Barta's bound for the XXZ model on a 12-site fragment of the body-centred cubic lattice

For 12 spins 1/2, H = Σ (SᵢˣSⱼˣ + SᵢʸSⱼʸ + 0.5 SᵢᶻSⱼᶻ) over 20 bonds: 1–3, 1–4, 1–5, 2–4, 2–5, 3–6, 3–7, 4–6, 5–6, 5–7, 6–8, 6–10, 7–8, 7–9, 7–10, 8–11, 8–12, 9–11, 9–12, 10–12. Bound the lowest energy E with total Sᶻ = 0, and the step from E to the lowest energy with Sᶻ = 1.

Bounds are rounded outwards (lower ones down, upper ones up) unless marked “about”, and the stars' minima are rounded down. Errors and the step's range come from the printed bounds.

Rotating the sublattice {1,2,6,7,11,12} by π about z (Marshall) makes every exchange element −1/2, so E ≥ min Hψ/ψ for any ψ > 0 on the 924 configurations with 6 spins down. If a counts antiparallel bonds, ψ = 1 has Hψ/ψ = 2.5 − 0.75a. As a is at most 20 and averages 20×2×6×6/(12×11) = 120/11, −12.5 ≤ E ≤ −5.681.

Take ψ = tᵃ with t = 1.17. Exchanging an antiparallel bond's spins adds −½t^(the change in a) to the diagonal energy. The worst configuration at each a:
a | configurations | down spins of the worst | Hψ/ψ
20 | 2 | {3,4,5,8,9,10} | −2.5 − ½(2t⁻³ + 6t⁻⁴ + 2t⁻⁵ + 6t⁻⁶ + 4t⁻⁷) ≥ −7.018
17 | 4 | {2,3,5,8,9,10} | −1.75 − ½(t³ + t⁻¹ + t⁻² + 2t⁻³ + 5t⁻⁴ + 3t⁻⁵ + 3t⁻⁶ + t⁻⁷) ≥ −6.738
16 | 18 | {1,2,6,8,9,10} | −1.5 − ½(2 + 2t⁻¹ + 6t⁻² + 4t⁻³ + 2t⁻⁴) ≥ −7.329
15 | 20 | {1,2,6,7,9,10} | −1.25 − ½(t² + 2t + 1 + t⁻¹ + t⁻² + 2t⁻³ + 5t⁻⁴ + 2t⁻⁵) ≥ −6.812
14 | 42 | {1,2,7,8,9,10} | −1 − ½(2t² + 2t + 2t⁻¹ + 6t⁻² + 2t⁻³) ≥ −7.210
13 | 72 | {1,4,7,8,9,10} | −0.75 − ½(t³ + t² + 2t + 3 + 2t⁻¹ + 3t⁻² + t⁻³) ≥ −7.168
12 | 158 | {4…9} | −0.5 − ½(4t² + 2t + 4 + 2t⁻¹) ≥ −7.263
11 | 212 | {3,4,6,7,8,9} | −0.25 − ½(2t³ + 3t² + 2t + 3 + t⁻¹) ≥ −7.003
10 | 186 | {3,4,6,7,9,10} | −½(4t³ + 2t² + 2t + 2) ≥ −6.743
9 | 124 | {2,3,5,7,9,11} | 0.25 − ½(2t⁴ + 3t³ + 2t² + t + 1) ≥ −6.481
8 | 64 | {1,3,5,7,9,11} | 0.5 − ½(4t⁴ + 2t³ + 2t²) ≥ −6.219
7 | 16 | {1,3,5,6,7,10} | 0.75 − ½(3t⁴ + 2t³ + 2t²) ≥ −5.032
6 | 4 | {1,2,4,5,6,10} | 1 − ½(2t⁵ + 4t²) ≥ −3.931
4 | 2 | {1…6} | 1.5 − ½(2t⁵ + 2t⁴) ≥ −2.567
So E ≥ −7.329. Raising t worsens the row a = 12, and lowering it a = 16. Numerically, those values of a hold 19% and 13% of the true state's weight.

For comparison, a star of d bonds with Sᶻ = m has its lowest level at −Δ/4 − ½√((d+1)²/4 + (Δ² − 1)m²) if |m| ≤ (d − 1)/2, where Δ = 0.5 is the zz coupling. Its polarized states, at Δd/4, lie higher. H is the sum of the stars of 2, 3 and 5 bonds around {1,2,6,7,11,12}, with the minima −0.125 − ½√(1.5² − 0.75×0.5²), −0.125 − 4/4 and −0.125 − 6/4, so E ≥ −2×0.844 − 2×1.125 − 2×1.625 = −7.188.

The eigenvector certifies −6.49800 ≤ E ≤ −6.49799. Barta's and Rayleigh's bounds, each optimized, with parameters counted after symmetry and errors relative to that upper end:
  tᵃ (1 parameter): −7.286 (12%) and −6.325 (2.7%)
  a factor per bond (10 parameters): −6.905 (6.3%) and −6.403 (1.5%)
  + pairs at distance 2 (24 parameters): −6.712 (3.3%) and −6.481 (0.26%)
  + all pairs (30 parameters, 0.1 s): −6.696 (3.0%) and −6.4891 (0.14%)
Rayleigh's best t is about 1.210, and at its unrounded value Barta's bound is about −7.5.

With 5 spins down, such functions give [−6.374, −6.1703]. So by them alone the step lies between −6.374 + 6.4891 = 0.1151 and −6.1703 + 6.696 = 0.5257. That sector's eigenvector certifies [−6.17792, −6.17791], and the two eigenvectors narrow the difference to [0.32007, 0.32009].